Lowest level of a quantum-well structure with 350 meV barriers

In this cross-section the outer rectangles reach to infinity. The inner columns are 6, 3 and 3 nm wide, and the inner rows, from the top, 6 and 5 nm high.

  1    2   [3]  [4]   5
 [6]  [7]  [8]   9   10
 11  [12] [13] [14]  15
 16   17   18   19   20

Brackets mark the well material, with V = 0 and effective mass m = 0.067. Elsewhere V = 350 meV and m = 0.1. Bound the lowest level E of −∇·c∇ + V in the plane, where c = (38.1/m) meV·nm², and its binding energy below the continuum of the quantum wells. Where is the coarse lower bound's slack?

Bounds, including those on the binding energy, are rounded outwards (lower ones down, upper ones up). Gaps and binding energies come from the printed bounds.

In meV and nm, c = 568.7 in the well and 381.0 outside. Motion along any one column or row costs at least that line's one-dimensional lowest level ε.

line | well widths | ε ≥
column 1, 6, 11, 16 | 6 nm | 67.4
column 2, 7, 12, 17 | 11 nm | 28.1
column 3, 8, 13, 18 | unbounded | 0
column 4, 9, 14, 19 | unbounded and 5 nm | 0
column 5, 10, 15, 20 | no well | 350
row 1, 2, 3, 4, 5 | 6 nm | 67.4
row 6, 7, 8, 9, 10 | unbounded | 0
row 11, 12, 13, 14, 15 | 12 nm | 24.5
row 16, 17, 18, 19, 20 | no well | 350

The outermost lines put the continuum's edge between 67.402 and 67.403. With ε as the potential along the other axis, and the smaller c throughout, the adiabatic bound is E ≥ 28.6 by columns and 24.1 by rows. Hard walls around a 9×11 nm rectangle give E ≤ 568.7×202π²/9801 ≤ 115.7, too high to show binding.

Hersch's method gives each shared border its own number p, and adds p∫ψ² over that border to the energy on one side and −p∫ψ² on the other, which changes nothing in total. Each rectangle then separates into intervals with these Robin coefficients at their ends (c∂ψ/∂n + pψ = 0), and E is at least the lowest rectangle's level. The table gives each interval's two coefficients and its ground state, with rounded constants and coordinates measured within the rectangle, and adds up the exact levels, each rounded down.

rectangle | x ends: ground state | y ends: ground state | level ≥
1 | (open, −5): exp(0.0131x) | (−335, open): exp(−0.879y) | 350 − 0.1 − 294.6 = 55.3
2 | (5, −180): cosh(0.475x + 0.028) | (−285, open): exp(−0.748y) | 350 − 86.2 − 213.2 = 50.6
3 | (180, 35): cos(0.322x − 0.78) | (−70, open): exp(−0.123y) | 58.9 − 8.7 = 50.2
4 | (−35, 335): sin(0.299(3−x) + 0.47) | (−5, open): exp(−0.00879y) | 50.9 − 0.1 = 50.8
5 | (−335, open): exp(−0.879x) | (0, open): 1 | 350 − 294.6 = 55.4
6 | (open, −80): exp(0.141x) | (245, 335): sin(0.330(6−y) + 0.51) | −11.3 + 61.8 = 50.5
7 | (80, 45): cos(0.180x − 0.66) | (40, 285): sin(0.236(6−y) + 0.44) | 18.3 + 31.8 = 50.1
8 | (−45, 315): sin(0.276(3−x) + 0.46) | (−10, 70): cos(0.113y + 0.16) | 43.4 + 7.2 = 50.6
9 | (−315, 265): cosh(0.828(3−x) + 1.2) | (−110, 5): cosh(0.303(6−y) + 0.043) | 350 − 261.1 − 35.0 = 53.9
10 | (−265, open): exp(−0.696x) | (−205, 0): cosh(0.540(6−y)) | 350 − 184.4 − 111.0 = 54.6
11 | (open, −230): exp(0.604x) | (120, −245): cosh(0.644y + 0.54) | 350 − 138.9 − 157.9 = 53.2
12 | (230, 50): sin(0.234x + 0.52) | (350, −40): sin(0.183y + 0.29) | 31.1 + 19.0 = 50.1
13 | (−50, 135): cos(0.159x + 0.51) | (340, 10): sin(0.249y + 0.39) | 14.2 + 35.3 = 49.5
14 | (−135, 365): sinh(0.112(3−x) + 0.18) | (340, 110): sin(0.323y + 0.50) | −7.2 + 59.3 = 52.1
15 | (−365, open): exp(−0.958x) | (240, 205): sin(0.391y + 0.56) | 350 − 349.7 + 58.3 = 58.6
16 | (open, −315): exp(0.827x) | (open, −120): exp(0.315y) | 350 − 260.5 − 37.8 = 51.7
17 | (315, 25): sin(0.254x + 0.30) | (open, −350): exp(0.919y) | 350 + 24.6 − 321.6 = 53.0
18 | (−25, 65): cos(0.147x + 0.42) | (open, −340): exp(0.892y) | 350 + 8.1 − 303.5 = 54.6
19 | (−65, 235): sin(0.173(3−x) + 0.27) | (open, −340): exp(0.892y) | 350 + 11.3 − 303.5 = 57.8
20 | (−235, open): exp(−0.617x) | (open, −240): exp(0.630y) | 350 − 145.0 − 151.2 = 53.8

Hence E ≥ 49.5, set by rectangle 13. Subdividing tightens this. Each row below uses the optimal p on its grid for the lower bound, and Rayleigh–Ritz with piecewise biquadratic functions for the upper one. Those end in exponential tails.

parts per inner side | per open side | numbers p | lower | upper | gap/binding | time
1 | 1 | 31 | 50.44 | 60.40 | 69% | 6 ms
2 | 2 | 142 | 52.30 | 53.44 | 7.9% | 20 ms
4 | 4 | 604 | 52.79 | 53.03 | 1.7% | 80 ms
8 | 8 | 2488 | 52.943 | 53.004 | 0.42% | 0.4 s
16 | 17 | 10676 | 52.986 | 53.002 | 0.11% | 2.4 s

It binds by 14.400 to 14.417 meV (the table divides by the first), where the adiabatic bound allows 38.9 and the certificate 18.0.

With undivided rectangles, the best p makes all 20 levels equal, and their Lagrange multipliers act as probabilities. On the best trial state the 20 inequalities have a total slack of 53.002 − 50.44 ≈ 2.6. The shares, uncertified, are:

rectangle | multiplier | trial probability | slack
7 | 35.1% | 37.5% | 8.5%
12 | 19.6% | 21.3% | 6.0%
6 | 13.9% | 12.9% | 7.9%
8 | 10.4% | 11.1% | 9.1%
13 | 7.7% | 8.6% | 2.2%
14 | 2.0% | 2.0% | 2.3%
3 | 4.3% | 1.6% | 11.6%
11 | 0.9% | 1.1% | 21.6%
2 | 1.0% | 1.0% | 18.3%
9 | 0.7% | 0.9% | 6.2%
4 | 3.1% | 0.8% | 4.6%
1 | 0.4% | 0.4% | 0.8%
the other eight together | 0.9% | 0.8% | 0.9%